At which order in the interaction does each density-matrix bound fail? H₃NCl⁺ with N–H at 1.5 Å, (6e, 6o)

The model geometry is C3v, with these bond lengths in Å: N–Cl 1.74; each N–H 1.03. Angle: H1–N–H2 109°. From there N–H1, N–H2 and N–H3 are set to 1.5 Å, the pieces moving rigidly. H is the Coulomb Hamiltonian of 6 electrons in the 6 active orbitals of a ¹A′ CASSCF/cc-pVDZ solution, with 10 inner orbitals (8 a′, 2 a″) kept full. The orbitals listed are the canonical Hartree–Fock orbitals of this H. This finite model is defined by its integrals in double precision, and its lower bounds say nothing about the continuum.

Orbitals (Cs labels; main atomic weights):
1 (a′): σ(N–H); N 2s 41%, N 2p 30%
2 (a′): σ(N–H1); N 2p 62%, H1 1s 25%
3 (a″): σ(N–H2, N–H3); N 2p 62%, H2/H3 1s 37%
4 (a′): σ*(N–H); H 1s 70%, N 2s 13%
5 (a′): σ*(N–H1); H1 1s 40%, N 2p 36%
6 (a″): σ*(N–H2, N–H3); H2/H3 1s 59%, N 2p 36%

The determinant Φ with occupations |222000⟩ lies at −515.1353 hartree. E is H's lowest singlet eigenvalue, in millihartree (mEh) from there, and −E will be called the correlation energy. Now let F be Φ's Fock operator and H(λ) = F + λ(H − F), with integrals again in double precision. E(λ) is its lowest singlet eigenvalue minus ⟨Φ|H(λ)|Φ⟩. How do the lower bounds on E(λ)/λ² depend on λ?

Energy bounds are rounded outwards (lower ones down, upper ones up). The gaps and percentages that follow come from the printed numbers.

⟨H⟩ is linear in the one- and two-electron density matrices (the moments), so its minimum under conditions that every state obeys is a lower bound, here certified in interval arithmetic. The minimizing moments are called the optimum. With annihilators a, occupations n = a†a and their total N, ⟨B†B⟩ ≥ 0 for any linear combination B of monomials aa (D), a†a† (Q) or a†a (G). For aaa (T1) or a†aa (T2), the three-electron terms cancel in ⟨B†B + BB†⟩ ≥ 0. The moments are spin-invariant, and obey the sum rules ⟨X(N − 6)⟩ = ⟨XS_z⟩ = 0 for X = 1 or a†a.

The orbital energies are −1059, −786, −786, −12, 52, 52 mEh. As λ → 0, E/λ² tends to the MP2 energy. In it, moving electrons i,j → a,b gives −c(x² + y² − xy)/Δ, with the repulsion integrals x = (i,a|j,b) and y = (i,b|j,a), the rise Δ in orbital energies, and c = 1, 2 or 4 orderings of the indices. The largest terms are:
2,3 → 5,6: (2,5|3,6) = 98 and (2,6|3,5) = 27, so −4×(98² + 27² − 98×27)/1676 = −18.3
1,2 → 4,5: (1,4|2,5) = 103 and (1,5|2,4) = 40, so −4×(103² + 40² − 103×40)/1885 = −17.2
1,3 → 4,6: (1,4|3,6) = 103 and (1,6|3,4) = 40, so −4×(103² + 40² − 103×40)/1885 = −17.2
3,3 → 6,6: (3,6|3,6) = 152, so −152²/1676 = −13.8
2,2 → 5,5: (2,5|2,5) = 152, so −152²/1676 = −13.8
1,1 → 4,4: (1,4|1,4) = 121, so −121²/2094 = −7.0
2,2 → 4,4: (2,4|2,4) = 56, so −56²/1548 = −2.0
From unrounded integrals, all terms add up to −97.99 (uncertified).

Bounds on E/λ², from above by the numerically exact full-CI state Ψ, with each gap as a share of that correlation energy. Pauli caps each spin orbital at one electron, and – was not solved.
λ | weight of Φ | upper | D+Pauli | DQ | DG | DQG | DQG+T1 | DQG+T1+T2
1/32 | 0.99995 | −98.510 | −18464 (18643%) | −411 (317%) | −104.96 (6.5%) | −101.84 (3.4%) | −99.080 (0.58%) | –
1/16 | 0.99978 | −99.046 | −9432 (9423%) | −415 (319%) | −105.59 (6.6%) | −102.45 (3.4%) | −99.618 (0.58%) | –
1/8 | 0.9991 | −100.1650 | −4923 (4815%) | −422 (321%) | −106.92 (6.7%) | −103.75 (3.6%) | −100.750 (0.58%) | −100.1669 (0.0019%)
1/4 | 0.9962 | −102.6086 | −2685 (2517%) | −437 (326%) | −109.89 (7.1%) | −106.65 (3.9%) | −103.272 (0.65%) | −102.6211 (0.012%)
1/2 | 0.9828 | −108.5451 | −1605 (1379%) | −472 (335%) | −117.25 (8.0%) | −113.92 (5.0%) | −109.604 (0.98%) | −108.6312 (0.079%)
1 | 0.901 | −127.639 | −1173 (819%) | −575 (350%) | −141.33 (11%) | −137.38 (7.6%) | −130.69 (2.4%) | −128.270 (0.49%)
2 | 0.099 | −259.993 | −947 (264%) | −884 (240%) | −268.60 (3.3%) | −268.12 (3.1%) | −262.07 (0.80%) | −260.363 (0.14%)
−1/2 | 0.9880 | −91.1523 | −2204 (2318%) | −362 (297%) | −96.94 (6.3%) | −94.18 (3.3%) | −92.208 (1.2%) | −91.1891 (0.040%)
−1 | 0.957 | −86.077 | −1300 (1410%) | −328 (281%) | −92.54 (7.5%) | −90.07 (4.6%) | −88.43 (2.7%) | −86.301 (0.26%)
seconds at λ = 1 | – | – | 0.03 | 0.03 | 0.05 | 0.06 | 0.1 | 0.5

If a gap in E goes as λᵖ, then doubling λ multiplies the gap in E/λ² by 2ᵖ⁻².
conditions | λ | p
D+Pauli | 1/32 to 1/16 | 2 + log₂(9332.954/18365.49) = 1.0
DQ | 1/32 to 1/16 | 2 + log₂(315.954/312.49) = 2.0
DG | 1/32 to 1/16 | 2 + log₂(6.544/6.45) = 2.0
DQG | 1/32 to 1/16 | 2 + log₂(3.404/3.33) = 2.0
DQG+T1 | 1/32 to 1/16 | 2 + log₂(0.572/0.570) = 2.0
DQG+T1+T2 | 1/8 to 1/4 | 2 + log₂(0.0125/0.0019) = 4.7
To judge by these couplings: D+Pauli fails already at first order; DQ, DG, DQG and DQG+T1 get the second-order (MP2) term wrong; DQG+T1+T2 has an error that falls much faster than λ².

An eigenvalue is the least value of a condition's mean square over B with coefficients of norm 1. These are uncertified, like the moments below (– if above −10⁻⁵).
λ | 1/8 | 1/4 | 1/2 | 1 | 2 | −1/2 | −1
G at the DQ optimum | −0.028 | −0.11 | −0.41 | −1.3 | −2.0 | −0.25 | −0.61
T1 at the DQG optimum | −0.00007 | −0.00037 | −0.0017 | −0.012 | −0.14 | −0.00078 | −0.0017
T2 at the DQG optimum | −0.00014 | −0.00055 | −0.0022 | −0.017 | −0.26 | −0.0014 | −0.0028

At λ = 1/4, the DQ optimum violates G, for example on orbitals 4 [σ*(N–H)] and 5 [σ*(N–H1)]. Take B₁ = a†₅↑a₄↓ and B₂ = a†₄↑a₅↓.
rounded mean of | Ψ | DQ
B₁†B₁ = n₄↓(1−n₅↑) = n₄↓ − n₄↓n₅↑ | 0.0008 | −0.0001
B₂†B₂ = (1−n₄↑)n₅↓ = n₅↓ − n₄↑n₅↓ | 0.0011 | −0.0002
B₁†B₂ = a†₄↓a₅↑a†₄↑a₅↓ = −a†₄↑a†₄↓a₅↓a₅↑ | −0.0004 | −0.0029
The last column's −0.0002 for B₂ is already impossible, and the cross term makes it worse. For B = B₁ + B₂, ⟨B†B⟩ = −0.0001 − 0.0002 − 2×0.0029 = −0.0061, against 0.0011 in Ψ.

At λ = 1/4, the DQG optimum violates T1, for example on orbitals 1 [σ(N–H)], 2 [σ(N–H1)], 4 [σ*(N–H)] and 5 [σ*(N–H1)]. Take B₁ = a₄↓a₂↑a₁↑ and B₂ = a₅↑a₂↓a₂↑ (braces are anticommutators).
rounded mean of | Ψ | DQG
{B₁†, B₁} = n₁↑n₂↑n₄↓ + (1−n₁↑)(1−n₂↑)(1−n₄↓) = 1 − n₁↑ − n₂↑ − n₄↓ + n₁↑n₂↑ + n₁↑n₄↓ + n₂↑n₄↓ | 0.00053 | 0.00018
{B₂†, B₂} = n₂↑n₂↓n₅↑ + (1−n₂↑)(1−n₂↓)(1−n₅↑) | 0.00022 | 0.00006
{B₁†, B₂} = −[n₂↑ + (1−n₂↑)]a†₁↑a†₄↓a₅↑a₂↓ = −a†₁↑a†₄↓a₅↑a₂↓ | −0.00012 | −0.00020
In the last column the cross term's size exceeds the Cauchy–Schwarz limit √(0.00018×0.00006) = 0.00010. For B = B₁ + B₂, ⟨B†B + BB†⟩ = 0.00018 + 0.00006 − 2×0.00020 = −0.00016, against 0.00051 in Ψ.

At λ = 1/4, the DQG optimum violates T2, for example on orbitals 1 [σ(N–H)], 2 [σ(N–H1)], 4 [σ*(N–H)] and 5 [σ*(N–H1)]. Take B₁ = a†₄↓a₄↑a₂↑ and B₂ = a†₅↓a₄↑a₁↑.
rounded mean of | Ψ | DQG
{B₁†, B₁} = n₂↑n₄↑(1−n₄↓) + (1−n₂↑)(1−n₄↑)n₄↓ = n₄↓ + n₂↑n₄↑ − n₂↑n₄↓ − n₄↑n₄↓ | 0.00080 | 0.00051
{B₂†, B₂} = n₁↑n₄↑(1−n₅↓) + (1−n₁↑)(1−n₄↑)n₅↓ | 0.00032 | 0.00002
{B₁†, B₂} = −[n₄↑ + (1−n₄↑)]a†₂↑a†₅↓a₄↓a₁↑ = −a†₂↑a†₅↓a₄↓a₁↑ | 0.00023 | 0.00026
In the last column the cross term's size exceeds the Cauchy–Schwarz limit √(0.00051×0.00002) = 0.00010. For B = B₁ − 2B₂, ⟨B†B + BB†⟩ = 0.00051 + 4×0.00002 − 4×0.00026 = −0.00045, against 0.00116 in Ψ.

At λ = 2, the DQ optimum violates G, for example on orbitals 2 [σ(N–H1)] and 5 [σ*(N–H1)]. For B = a†₂↑a₅↑, B†B = (1−n₂↑)n₅↑ = n₅↑ − n₂↑n₅↑ has the mean 0.321 in Ψ, but −0.500 in that optimum.

At λ = −1, the DG optimum violates Q, for example on orbitals 2 [σ(N–H1)], 3 [σ(N–H2, N–H3)], 5 [σ*(N–H1)] and 6 [σ*(N–H2, N–H3)]. Take B₁ = a†₆↑a†₆↓, B₂ = a†₅↑a†₅↓, B₃ = a†₃↑a†₃↓ and B₄ = a†₂↑a†₂↓.
rounded mean of | Ψ | DG
B₁†B₁ = (1−n₆↑)(1−n₆↓) = 1 − n₆↑ − n₆↓ + n₆↑n₆↓ | 0.9752 | 0.9751
B₂†B₂ = (1−n₅↑)(1−n₅↓) = 1 − n₅↑ − n₅↓ + n₅↑n₅↓ | 0.9752 | 0.9751
B₃†B₃ = (1−n₃↑)(1−n₃↓) = 1 − n₃↑ − n₃↓ + n₃↑n₃↓ | 0.0067 | 0.0076
B₄†B₄ = (1−n₂↑)(1−n₂↓) = 1 − n₂↑ − n₂↓ + n₂↑n₂↓ | 0.0067 | 0.0076
B₁†B₂ = a₆↓a₆↑a†₅↑a†₅↓ = a†₅↑a†₅↓a₆↓a₆↑ | 0.0019 | 0.0046
B₁†B₃ = a₆↓a₆↑a†₃↑a†₃↓ = a†₃↑a†₃↓a₆↓a₆↑ | 0.0748 | 0.0866
B₁†B₄ = a₆↓a₆↑a†₂↑a†₂↓ = a†₂↑a†₂↓a₆↓a₆↑ | 0.0114 | 0.0204
B₂†B₃ = a₅↓a₅↑a†₃↑a†₃↓ = a†₃↑a†₃↓a₅↓a₅↑ | 0.0114 | 0.0204
B₂†B₄ = a₅↓a₅↑a†₂↑a†₂↓ = a†₂↑a†₂↓a₅↓a₅↑ | 0.0748 | 0.0866
B₃†B₄ = a₃↓a₃↑a†₂↑a†₂↓ = a†₂↑a†₂↓a₃↓a₃↑ | 0.0021 | −0.0014
For B = B₁ + B₂ − 7B₃ − 7B₄, the last column gives ⟨B†B⟩ = 0.9751 + 0.9751 + 49×0.0076 + 49×0.0076 + 2×0.0046 − 14×0.0866 − 14×0.0204 − 14×0.0204 − 14×0.0866 − 98×0.0014 = −0.4290, against 0.4030 in Ψ.

The DQ gap is 33 times the DG gap with repulsion (λ = 1), and 37 times it with attraction (λ = −1).